The fourth [3,1]D level of four electrons on a many-valley donor of charge 4, by projecting the repulsion

In an isotropic effective-mass model, four electrons with spin and valley labels are bound to a fixed charge Z = 4. In the continuum and in effective hartree, H = Σᵢ(pᵢ²/2 − 4/rᵢ) + Σᵢ<ⱼ 1/rᵢⱼ. The sector [3,1]D has an orbital function of Young symmetry [3,1] (three electrons can share an orbital, but not four), L = 2 and even parity, with multiplets at E₁ ≤ E₂ ≤ …. Enclose E₄.

Bounds and ranges are rounded outwards (lower ends down, upper ends up), with levels without repulsion and the blocks' levels rounded down. The shares kept and each step's gap come from the printed numbers.

Without repulsion the orbitals lie at −8/n², and [3,1]D begins with 1s³3d at −24.889; 1s³4d at −24.5; 1s³5d at −24.32; 1s³6d at −24.223; 1s³7d at −24.164. So E₄ ≥ −24.223. As Z → ∞ the fourth level becomes 1s³6d. The hydrogenic Slater integrals of 1s³6d, in units of Z, are F⁰ = 5/8 for 1s²; F⁰ = 0.02776, G² = 2.212×10⁻⁴ for 1s6d.

For a projector P on pair functions, Cauchy–Schwarz gives 1/r₁₂ ≥ P(P r₁₂ P)⁻¹P (Bazley). With a single function this replaces ⟨1/r₁₂⟩ by 1/⟨r₁₂⟩. At Z = 4 the six pairs of 1s³6d [3,1]D are:
pair | number | ⟨1/r₁₂⟩ | ⟨r₁₂⟩ | share kept
1s² [2]S | 3 | F⁰ = 2.500 | 0.5469 | 73%
1s6d [1,1]D | 2 | F⁰ − G²/5 = 0.1109 | 12.76 | 71%
1s6d [2]D | 1 | F⁰ + G²/5 = 0.1112 | 12.76 | 70%
Summed over pairs, that keeps 5.72 of a repulsion of 7.83.

Let P cover all pairs from 1s, 3d–6d, so that an electron outside this set feels no repulsion. Lower all omitted orbitals of each l to the first of them, written for instance ≥7d (Fox). This comparison Hamiltonian splits into blocks. The inner block, with all four in the set, has 724 states, starting at −18.570, −18.527, −18.415 and −17.951. The others have infinitely degenerate levels. Here are the lowest few, one for each symmetry of the core, which is named by its largest component:
1s³ [3]S + ≥7d: −18.515 − 8/49 ≥ −18.679
1s² [2]S + ≥2p, ≥2p: −14.172 − 8/4 − 8/4 ≥ −18.172
1s²4d [2,1]D + ≥2s: −14.397 − 8/4 ≥ −16.397
1s²4d [3]D + ≥2s: −14.397 − 8/4 ≥ −16.397
The first undercuts −17.951, so E₄ ≥ −18.679.

Next we add hydrogenic shells or compact orbitals r^(l+j) exp(−8r), j = 0, 1, …, whose one-electron levels are also replaced by lower bounds. Compact (1,1) means one s and one p in all. At each step E₄ lies above the lesser of the two block columns, and below full CI in the same orbitals, all verified in interval arithmetic. Gaps are relative to 6.925, the best CI energy's rise above −24.223, and times leave out the integrals and the other moves.
step | added | states | inner block's fourth level | lowest other block | CI | gap | seconds | other moves tried, and their gaps
1 | 1s, 3d–6d | 724 | −17.951 | [3]S + ≥7d at −18.679 | −15.612 | 44% | 0.4 | –
2 | compact (1,1) | 1117 | −17.330 | [3]S + ≥7d at −18.053 | −15.896 | 31% | 0.3 | 7d–8d: 31%
3 | 7d–8d | 4295 | −17.856 | [3]S + ≥9d at −17.988 | −16.740 | 18% | 1.1 | compact (2,2,1): 22%
4 | compact (2,2,1) | 9939 | −17.529 | [2]S + ≥2p, ≥2p at −17.740 | −17.057 | 9.9% | 2.8 | 9d–10d: 17%
5 | 2p, 9d–10d | 26199 | −17.565 | [3]S + ≥11d at −17.623 | −17.110 | 7.4% | 4.1 | compact (3,3,2,1): 7.5%
6 | compact (3,3,2,1) | 57810 | −17.443 | [3]S + ≥11d at −17.501 | −17.239 | 3.8% | 12 | 11d: 7.2%
7 | compact (5,4,3,2) | 124293 | −17.394 | [3]S + ≥11d at −17.452 | −17.298 | 2.2% | 26 | –
Step 3 moves the limiting block's ≥7d to ≥9d, worth 8(1/49 − 1/81) = 0.0645, and the bound, now set by [3]S + ≥9d, gains 0.065. Step 5 moves the limiting block's ≥2p to ≥3p for two electrons, worth 8(1/4 − 1/9 + 1/4 − 1/9) = 2.22, and the bound, now set by [3]S + ≥11d, gains 0.117. The block [3]S + ≥11d still limits the last step. Further shells weren't added, within the limits set on the ladder. Thus −17.452 ≤ E₄ ≤ −17.298, from step 7.

These diagnostics are uncertified, and use unrounded values. The last CI state's repulsion of 6.10 comes mainly from the pair symmetries below. The fourth column is the share that the projection misses in each step's own CI state, or a dash if that has no such pairs. The last is how far the fourth inner level, whichever state that then is, falls if this symmetry's repulsion is dropped.
symmetry | pairs | repulsion | missed at steps 1–7 | fall
[2]S | 2.99 | 5.92 | 27%, 6.7%, 6.7%, 2.7%, 2.7%, 1.8%, 1.4% | 6.62
[1,1]D | 2.00 | 0.106 | 22%, 22%, 1.9%, 1.9%, 0.51%, 0.52%, 0.53% | 0.117
[2]D | 1.00 | 0.0536 | 23%, 23%, 1.9%, 1.9%, 0.67%, 0.58%, 0.57% | 0.0472
[2]P° | 0.01 | 0.0134 | –, 21%, 21%, 7.1%, 6.6%, 3.4%, 2.7% | 0.0155
In all 0.083 is missed, 99% of it in [2]S pairs, against a last gap of 0.154 that includes a drop of 0.058 to the block [3]S + ≥11d. Traces aside, the CI state (in brackets, the inner block's) has 2.993 (2.994) s, 0.006 (0.006) p and 1.000 (1.000) d electrons, and in unscreened orbitals it includes 32% (39%) 1s³10d, 21% (21%) 1s³8d, 12% (11%) 1s³6d and 11% (7.4%) 1s³9d.

The [3,1]D continuum starts at the lowest [3]S level of three electrons, which a separate calculation puts in [−17.30, −17.29]. The bounds don't show that E₄ lies below the edge, but only that it's bound by at most 0.17. Step 7's other eigenvalues put E₁ in [−17.452, −17.345], E₂ in [−17.452, −17.321] and E₃ in [−17.452, −17.310]. With the inner block's next level in place of its fourth, the best step gives only E₅ ≥ −17.452, which proves no gap above E₄.

Beyond first order, Δ = E₄ + (109/72)Z² − 1.95824Z lies in [−1.063, −0.908]. Projection and CI at other charges give:
Z = 6 (1s, 3d–8d + 14 compact): E₄ in [−43.930, −43.664], Δ in [−1.180, −0.913]
Z = 10 (1s, 3d–8d + 14 compact): E₄ in [−133.045, −132.723], Δ in [−1.239, −0.916]